Casimir bounds for Cr₉Fe₂ as an 11-site fragment of the body-centred cubic lattice

Sites 1…9 are Cr³⁺ (s = 3/2); sites 10, 11 are Fe³⁺ (s = 5/2). H = Σ J Sᵢ·Sⱼ over 14 bonds (model values, cm⁻¹):
J = 30 on 8–10, 8–11
J = 20 on 7–10, 9–11
J = 12 on 3–7, 4–9, 5–8, 6–8
J = 4 on 1–5, 2–6, 3–8, 4–8, 5–7, 6–9
Bound E₀, the lowest of its 9,437,184 energies, by splitting H into solvable pieces.

Bounds are rounded outwards (lower ones down, upper ones up). Gaps, the slack and its shares come from the printed numbers.

If H is a sum of pieces, E₀ is at least the sum of their lowest eigenvalues. S(A) sums the spins on the sites A, so S(A)² = Σ s(s+1) + 2Σ Sᵢ·Sⱼ. Two such spins of sizes a and b, coupled to c (written a ⊗ b → c), have S(A)·S(B) = [c(c+1) − a(a+1) − b(b+1)]/2. Images are under (1 2)(3 4)(5 6)(7 9)(10 11).

Minimizing each bond, E₀ ≥ −6×4×(3/2)×(3/2 + 1) − 4×12×(3/2)×(3/2 + 1) − 2×20×(3/2)×(5/2 + 1) − 2×30×(3/2)×(5/2 + 1) = −795. That would need S₈·S(3,4,5,6,10,11) = −4×3.75 − 2×5.25 = −25.5, below its minimum −18.

A star is a site with some of its neighbours. A linear program shares the couplings among stars:
  4 S₈·S(3,6,10,11) ≥ −4×(3/2)×(8 + 1) = −54; likewise S₈·S(4,5,10,11)
  8 S₈·S(5,6,10,11) ≥ −8×(3/2)×(8 + 1) = −108
  4 S₅·S(1,7) ≥ −4×(3/2)×(3 + 1) = −24; likewise S₆·S(2,9)
  12 S₇·S(3,10) ≥ −12×(3/2)×(4 + 1) = −90; likewise S₉·S(4,11)
  14 S₈·S(10,11) ≥ −14×(3/2)×(5 + 1) = −126
  8 S₇·S₁₀ ≥ −8×(3/2)×(5/2 + 1) = −42; likewise S₉·S₁₁
Pairs in several pieces get their full J: 8 + 4 = 12 on 5–8; 12 + 8 = 20 on 7–10; 14 + 8 + 2×4 = 30 on 8–10 (and pairs equivalent by symmetry). So E₀ ≥ −2×54 − 108 − 2×24 − 2×90 − 126 − 2×42 = −654. Bicliques such as S(7,8)·S(3,5,10) gain nothing.

Any state's mean energy bounds E₀ from above. A collinear state with 3, 4, 5, 6, 10, 11 down satisfies every bond and gives −2×112.5 − 2×75 − 4×27 − 6×9 = −537. In a coupled state Sᵢ acts as gᵢS(A) (projection theorem), with g = 1 at first. Joining A to B adds the energy K times the product S(A)·S(B), where K = Σ J gᵢgⱼ over the bonds between them:
  Align S(1,2,8) to 9/2: g = 1/3.
  Align S(3,5,10) to 11/2: g = 3/11 for s = 3/2 and 5/11 for s = 5/2.
  Align S(4,6,11) to 11/2: g = 3/11 for s = 3/2 and 5/11 for s = 5/2.
  S(4,6,11) with S₉, 11/2 ⊗ 3/2 → 4: product (20 − 35.75 − 3.75)/2 = −9.75, K = 12×(3/11) + 4×(3/11) + 20×(5/11) = 148/11, energy −1443/11; g scales by (35.75 − 9.75)/20 = 13/10 and −3/10.
  S(3,5,10) with S₇, 11/2 ⊗ 3/2 → 4: product (20 − 35.75 − 3.75)/2 = −9.75, K = 12×(3/11) + 4×(3/11) + 20×(5/11) = 148/11, energy −1443/11; g scales by (35.75 − 9.75)/20 = 13/10 and −3/10.
  S(3,5,7,10) with S(4,6,9,11), 4 ⊗ 4 → 8: product (72 − 20 − 20)/2 = 16, K = 0, energy 0; g scales by 1/2 and 1/2.
  S(1,2,8) with S(3…7,9,10,11), 9/2 ⊗ 8 → 7/2: product (15.75 − 24.75 − 72)/2 = −40.5, K = 4×4×(39/220)×(1/3) + 2×12×(39/220)×(1/3) + 2×30×(13/44)×(1/3) = 91/11, energy −7371/22.
So E₀ ≤ −2×1443/11 − 7371/22 = −13143/22, with S = 7/2.

method | certified E₀ | relative gap to −616.70
14 bonds | ≥ −795.00 | 29%
+ 77 stars | ≥ −654.00 | 6.0%
+ 8 bicliques | ≥ −654.00 | 6.0%
+ mixtures of S(A)², S(B)², S(A)·S(B) on pairs, ≤ 6 connected sites, stars or bicliques (0.1 s) | ≥ −654.00 | 6.0%
SDP, ⟨O†O⟩ ≥ 0 for O linear in the spins (30 moments, <0.1 s) | ≥ −842.83 | 37%
SDP, O quadratic (820 moments, 0.6 s) | ≥ −617.90 | 0.19%
collinear | ≤ −537.00 | 13%
coupled | ≤ −597.40 | 3.1%
matrix-product state (80 multiplets kept, S = 7/2, 1 s) | ≤ −616.70 | 0

Uncertified ⟨Sᵢ·Sⱼ⟩, averaged over images, in the matrix-product state (coupled state in brackets): −2.93 (−2.39) on 1–5, −2.64 (−2.66) on 3–7, −2.08 (−2.39) on 3–8, −2.15 (−2.66) on 5–7, −2.20 (−2.39) on 5–8, −4.64 (−4.43) on 7–10, −4.29 (−3.99) on 8–10. The last split's slack, −616.7 + 654 = 37.3, divides among its pieces by how far their means in that state (from unrounded correlations) exceed their minima:
piece | mean | minimum | share with images
8 S₇·S₁₀ | −37.1 | −42 | 26%
4 S₅·S(1,7) | −20.3 | −24 | 20%
14 S₈·S(10,11) | −120.2 | −126 | 16%
12 S₇·S(3,10) | −87.4 | −90 | 14%
4 S₈·S(3,6,10,11) | −51.46 | −54 | 14%
8 S₈·S(5,6,10,11) | −103.9 | −108 | 11%
Rounding makes the shares total 101%.